Bound states of a network with four attractive vertices and four leads

The wires are AB, BC, BE, CG, DG, EG, EH of length 1; AD, DF of length 2. Half-infinite leads start at C, D, E and H. A continuous ψ has the energy ∫ψ′² + Σαψ(vertex)², with α = −1 at A, C, F and H; α = 0 at D, E and G; α = 2 at B. Count the levels λ = −κ² below the continuum, and bound them.

Bounds on λ and κ are rounded outwards (lower ones down, upper ones up), and for the supersolution κ coth κℓ is rounded down and κ/sinh κℓ up. Percentages and factors come from the printed bounds, and are rounded up.

For given vertex values, named after the vertices, the least energy is approached with ψ linear on the wires and nearly constant on the leads:

A²/2 + 5B² + C² + 2D² + 3E² − F²/2 + 3G² − 2AB − AD − 2BC − 2BE − 2CG − DF − 2DG − 2EG − 2EH
= −(1/2)(F + D)² + (1/2)(A − 2B − D)² + (C − B − G)² + 2(D − B/2 − G/2)² + (3/2)(B − 2E/3 − G)² + (7/3)(E − 6G/7 − 3H/7)² − (12/7)(G + H/2)².

With two negative squares, there are exactly two negative levels. Only seven squares appear, so there is also a bounded solution at exactly zero energy.

Cutting every wire at its midpoint lowers all levels, and forcing ψ = 0 at a vertex's neighbours raises the lowest. Either way, each attractive vertex is left at the centre of a star, whose κ solves one equation.

vertex | cut star | pinned star
A | κ[tanh(κ/2) + tanh(κ)] = 1, κ ≤ 0.888 | unbound: Σ1/ℓ = 3/2 ≥ 1
C | κ[1 + 2 tanh(κ/2)] = 1, κ ≤ 0.624 | unbound: Σ1/ℓ = 2 ≥ 1
F | κ[tanh(κ)] = 1, κ ≤ 1.2 | κ[coth(2κ)] = 1, κ ≥ 0.957
H | κ[1 + tanh(κ/2)] = 1, κ ≤ 0.739 | unbound: Σ1/ℓ = 1 ≥ 1

So −1.44 ≤ λ₁ ≤ −0.915.

For given vertex values, the least energy plus κ²∫ψ² is a quadratic form. Its matrix Q has the diagonal α + κ×(leads) + Σκ coth κℓ and the off-diagonals −κ/sinh κℓ. At κ = 0.99, (κ coth κℓ, κ/sinh κℓ) is (1.307, 0.854) for ℓ = 1; (1.028, 0.279) for ℓ = 2. Rounded down and applied to (2, 1, 1, 2, 1, 20, 1, 1), Q gives

A: 1.335×2 − 0.854×1 − 0.279×2 = 1.258
B: 5.921×1 − 0.854×(2 + 1 + 1) = 2.505
C: 2.604×1 − 0.854×(1 + 1) = 0.896
D: 4.353×2 − 0.279×(2 + 20) − 0.854×1 = 1.714
E: 4.911×1 − 0.854×(1 + 1 + 1) = 2.349
F: 0.028×20 − 0.279×2 = 0.002
G: 3.921×1 − 0.854×(1 + 2 + 1) = 0.505
H: 1.297×1 − 0.854×1 = 0.443

Such a positive vector with no negative row (a supersolution) makes Q positive semidefinite, so λ₁ ≥ −0.9801. In general Q has one negative pivot for each level below −κ². Take the pivots from A to H.

At κ = 0.981 they are 1.32, 5.35, 2.45, 4.26, 4.74, 0.0020, 1.56, 1.11, and at 0.98 the negative one is G's −0.0029, so −0.9624 ≤ λ₁ ≤ −0.9604.
At κ = 0.374 they are 0.636, 3.64, 1.20, 2.11, 3.17, −0.510, 1.33, 0.0012, and at 0.373 the negative ones are F's −0.51 and H's −0.0012, so −0.13988 ≤ λ₂ ≤ −0.13912.

Against those upper bounds, κ² of the deepest cut stars overstates the binding energies by at most 50% and a factor of 5.7, and the supersolution, with κ set just above the numerical ground state's, overstates the first by at most 2.1%.